He⁺ at 5 bohr from a hard wall, in an electric field of 0.004, m = 2: bounding the electron's mean position along the axis from both sides by a moment bootstrap

An electron moves at distance r from a nucleus of charge 2 fixed at the origin. An electric field of 0.004 is parallel to z. A hard wall confines it to z ≥ −5. E is the lowest level with angular momentum 2 about the z axis. In atomic units
  H = −∇²/2 + V, with V = z/250 − 2/r.
Take it as known from a trial state that E ≤ −0.215946. The trial state's other means are not bounds, however. The task is to bound the electron's mean position along the axis in the exact state, without a basis set.

The configurations are |z| ≤ r with z ≥ −5. The lowest state is unique and has no nodes beyond those that its symmetry forces, so it is χ times a function of r and z, where χ = (x + iy)². As ∇²χ = 0, ∇²(χf) = χΔf, where Δf = ∇²f + 2∇χ·∇f/χ. Then
  |∇r|² = 1, |∇z|² = 1, ∇r·∇z = z/r, Δr = 6/r, Δz = 0.
The quantity to bound is the mean of O = z. In the trial state, which comes from a large variational calculation, this mean is about 0.20 (computed).

Let ψ be the lowest state, ⟨X⟩ the mean of X with weight |ψ|², and g = ∇ ln(ψ/χ). For any function f, ⟨f(H − E)⟩ = 0, which after integrating by parts reads
  ⟨f|g|²/2 + f(V − E) − Δf/4⟩ = 0.
For any vector field Y, integrating by parts gives
  ⟨Y·g + div Y/2⟩ = 0,
where div includes the weight |χ|², so that div(h∇v) = ∇h·∇v + hΔv. Here Y and ∇f must stay bounded near the charges, have no jumps, and grow at most like a power, so that no boundary term is left. The bootstrap keeps a few of these identities, forgets that they come from a wave function, and allows any probability distribution of the configuration and of g that satisfies them. The bound is the most extreme mean of any allowed distribution. An identity that this distribution already satisfies can't improve it alone. One that it violates may not either, if other distributions tie with it. To prove a bound, add the identities with multipliers, so that f and Y become sums. Completing the square in g gives
  ⟨f(V − E) − Δf/4 + div Y/2 − |Y|²/(2f)⟩ ≤ 0, provided that f ≥ 0.
As f ≥ 0, this stays true with E raised to −0.215946. Call the function in these brackets U. Then if O + U ≥ C everywhere, ⟨O⟩ ≥ C, and if O − U ≤ C everywhere, ⟨O⟩ ≤ C. “Proved” means that this was verified rigorously for all configurations by Bernstein subdivision. Proved bounds are rounded outwards. Limits are for ε → 0⁺, and a vanishing probability can still add to a mean that is large there. The distributions are rounded, so they meet even the kept identities only to within about 3% of their terms.

Each round scans a list of 26 simple identities for single additions, taking each f with its matching Y. It also looks for groups, by adding all the identities up to some degree and, if they gain, dropping the least useful in turn. It sets aside additions that gain too little, are numerically doubtful, or would bring more than 6 new identities or 14 in all. Of the rest it keeps the one with the largest estimate of ln(old gap/new gap)/(n + 1), even if another has a better bound. Here n is the number of identities added, and the gap is to the trial state's mean of O. Any other additions shown are picked afterwards, and only if their bounds are worse and don't nearly tie. The tests on the distributions also come afterwards, and play no part in the choice.

First the lower bound. Start with (1) and (2):
  (1) f = 1: ⟨|g|²⟩/2 + ⟨z⟩/250 − 2⟨1/r⟩ − E = 0.
  (2) Y = ∇r: ⟨∇r·g⟩ + 3⟨1/r⟩ = 0.
These alone give nothing beyond the range of O itself (computed).

Round 1. Some of the candidate identities:
  (3) f = r: ⟨r|g|²⟩/2 − 3⟨1/r⟩/2 − 2 + ⟨rz⟩/250 − E⟨r⟩ = 0.
  (4) Y = r∇z: ⟨r∇z·g⟩ + ⟨z/r⟩/2 = 0.
  (5) f = z²: ⟨z²|g|²⟩/2 − 1/2 − 2⟨z²/r⟩ + ⟨z³⟩/250 − E⟨z²⟩ = 0.
  (6) Y = z²∇r: ⟨z²∇r·g⟩ + 4⟨z²/r⟩ = 0.
  (7) Y = r∇r: ⟨r∇r·g⟩ + 7/2 = 0.
  (8) Y = ∇z: ⟨∇z·g⟩ = 0.
  (9) f = rz: ⟨rz|g|²⟩/2 − 2⟨z/r⟩ − 2⟨z⟩ + ⟨rz²⟩/250 − E⟨rz⟩ = 0.
  (10) Y = rz∇r: ⟨rz∇r·g⟩ + 4⟨z⟩ = 0.
Adding identities to those kept so far would give (computed):
  (5) and (6): ⟨O⟩ ≥ −2.5
  (8): no gain (meaning under about 1% of what is left to gain)
  (9) and (10): no gain
  (3), (4) and (7): ⟨O⟩ ≥ −1.6
Keep (3), (4) and (7). Leaving one of them out would give, for example (computed):
  (3) and (4) alone: ⟨O⟩ ≥ −2.5
  (3) and (7) alone: no gain
With f = 37 + 7.3r and Y = (30 + 4r)∇r + 2.2r∇z, ⟨O⟩ ≥ −1.66 is proved.

Round 2. Some of the candidate identities:
  (11) Y = z∇r: ⟨z∇r·g⟩ + 7⟨z/r⟩/2 = 0.
  (12) f = z: ⟨z|g|²⟩/2 + ⟨z²⟩/250 − 2⟨z/r⟩ − E⟨z⟩ = 0.
  (13) Y = z∇z: ⟨z∇z·g⟩ + 1/2 = 0.
Adding identities to those kept so far would give (computed):
  (11): no gain
  (13): no gain
  (5), (6), (11) and (12): ⟨O⟩ ≥ −1.01
Keep (5), (6), (11) and (12). Leaving one of them out would give, for example (computed):
  (5), (6) and (12) alone: ⟨O⟩ ≥ −1.55
  (5), (11) and (12) alone: no gain
With f = 34 + 1.7r − 13.6z + 1.17z² and Y = (24 + 0.9r − 8z + 0.6z²)∇r + 0.5r∇z, ⟨O⟩ ≥ −1.07 is proved.
One more round was tried, but did not end in a better proved bound.

Now the upper bound. Start with (1) and (2).
With f = 250.5 and Y = 167∇r, ⟨O⟩ ≤ 1.59 is proved.
The allowed distribution with the largest ⟨O⟩ is about this one (computed), which no wave function has:
  probability 0.69 at r = 5, z = 0 (at 90° to +z), with g = −0.667∇r
  probability 0.31 at r = 5, z = 5 (along +z), with g = −0.667∇r
  probability 0.022ε at r = ε, z = 0 (at the origin, at 90° to +z), with g = −0.667∇r

Round 1. Some of the candidate identities, tested on this distribution with E = −0.215946:
  (8) as above.
    Here the left side is −0.207.
  (3) as above.
    Here the left side is 1.11 − 0.33 − 2.00 + 0.03 + 1.08 ≈ −0.11.
  (7) as above.
    Here the left side is −3.34 + 3.50 ≈ 0.16.
  (12) as above.
    Here the left side is 0.345 + 0.031 − 0.620 + 0.335 ≈ 0.091.
  (11) as above.
    Here the left side is −1.03 + 1.09 ≈ 0.06.
Adding identities to those kept so far would give (computed):
  (8): no gain
  (3) and (7): no gain
  (11) and (12): ⟨O⟩ ≤ 0.45
Keep (11) and (12). Leaving one of them out would give, for example (computed):
  (12) alone: no gain
With f = 70.5 + 11.72z and Y = (47 + 6.7z)∇r, ⟨O⟩ ≤ 0.46 is proved.
One more round was tried, but did not end in a better proved bound.

Together, −1.07 ≤ ⟨O⟩ ≤ 0.46.